Nucleation of superconductivity in a film in a uniform magnetic field

The linearized Ginzburg–Landau operator H = −∂²/∂x² + (−i∂/∂y − A(x))² + V(x) acts in the continuum strip, with ∂ψ/∂x = ½ψ at x = 0 and ∂ψ/∂x = 0 at x = 2. The field B = A′ is 2 for 0 < x < 0.5 and 2 for 0.5 < x < 2, and A(0) = 0. V is −0.5 for 0 < x < 0.5 and 0.5 for 0.5 < x < 2. Enclose E, the bottom of the spectrum.

Bounds are rounded outwards (lower ones down, upper ones up), and the least values of G and the parabolas' minima are rounded down. Gaps come from the printed numbers.

Here A = 2x and 2x in turn. For ψ = e^(iky)f(x), the potential for f is (A − k)² + V, with lowest level E(k).

From above, take f = 9 + 16x − 4x² on 0 < x < 2.
x | ∫f² | ∫f′² | ∫Af² | ∫A²f²
0 to 0.5 | 1234/15 | 296/3 | 2909/60 | 3658/105
0.5 to 2 | 3684/5 | 72 | 39729/20 | 204978/35
The best k is ⟨A⟩ ≈ 2.48445, with energy 0.2084 + 7.1928 − 6.1725 + 0.4490 (the last from V and the boundary), so E ≤ 1.678.

At k = 1.3, for any continuous F, expanding ∫(f′ + Ff)² ≥ 0 bounds E(k) by the least of G = F′ − F² + (A − 1.3)² + V.
x | F | G | least
0 to 0.25 | −0.5 + 1.2x | 2.14 − 4x + 2.56x² | 1.300
0.25 to 0.5 | −0.64 + 1.76x | 2.5404 − 2.9472x + 0.9024x² | 1.292
0.5 to 0.75 | −0.26 + x | 3.1224 − 4.68x + 3x² | 1.299
0.75 to 1 | −0.26 + x | 3.1224 − 4.68x + 3x² | 1.297
1 to 1.25 | −0.14 + 0.88x | 3.0504 − 4.9536x + 3.2256x² | 1.322
1.25 to 1.5 | 0.61 + 0.28x | 2.0979 − 5.5416x + 3.9216x² | 1.298
1.5 to 1.75 | 2.53 − x | −5.2109 − 0.14x + 3x² | 1.329
1.75 to 2 | 6.8 − 3.44x | −47.49 + 41.584x − 7.8336x² | 1.291
The boundary terms have the right sign, as F(0) = −0.5 ≥ −0.5 and F(2) = −0.08 ≤ 0, so E(1.3) ≥ 1.291, against an uncertified estimate of 1.598.

A ranges from 0 to 4, and beyond those k the potential only rises. In between, E(k) − k² is a minimum of functions linear in k, so it's concave and lies above its chords. Fine step potentials bound E(k) at each node:
k | E(k) ≥ | parabola below E back to the last node (rounded) | its minimum
0 | 2.549 | – | –
1 | 1.629 | k² − 1.9200k + 2.5490 | 1.627 at 0.96
1.2 | 1.599 | k² − 2.3500k + 2.9790 | 1.598 at 1.18
1.29 | 1.597 | k² − 2.5122k + 3.1737 | 1.595 at 1.256
1.4 | 1.601 | k² − 2.6536k + 3.3561 | 1.595 at 1.33
1.6 | 1.623 | k² − 2.8900k + 3.6870 | 1.598 at 1.45
2 | 1.661 | k² − 3.5050k + 4.6710 | 1.599 at 1.75
2.4 | 1.638 | k² − 4.4575k + 6.5760 | 1.608 at 2.23
2.6 | 1.618 | k² − 5.1000k + 8.1180 | 1.615 at 2.55
2.8 | 1.612 | k² − 5.4300k + 8.9760 | 1.604 at 2.72
3 | 1.635 | k² − 5.6850k + 9.6900 | 1.610 at 2.84
4 | 2.492 | k² − 6.1430k + 11.0640 | 1.629 at 3.07
The weakest stretch, 1.29 to 1.4, gives E ≥ 1.595.

Finite elements at k = 1.279 give E ≤ 1.59748. Adding nodes where the bound is weakest, with each E(k) bounded to five places:
nodes | weakest k | lower | gap/max abs(B) | seconds
2 | 2.01 | −1.5 | 1.5 | 0.04
4 | 1.22 | 1.05 | 0.27 | 0.07
7 | 1.00 | 1.557 | 0.020 | 0.1
11 | 1.29 | 1.5906 | 0.0034 | 0.2
15 | 1.28 | 1.59726 | 1.1e-4 | 0.2
With 15 nodes, the parabolas stay above the unrounded upper bound outside [1.2, 1.32], so any minimizing k lies there.

At k = 1.279, ⟨x⟩ ≈ 0.64, ⟨(A − k)²⟩ ≈ 0.744 and E″ ≈ 0.69, and the regions hold 0.4370 and 0.5630 of the state (uncertified).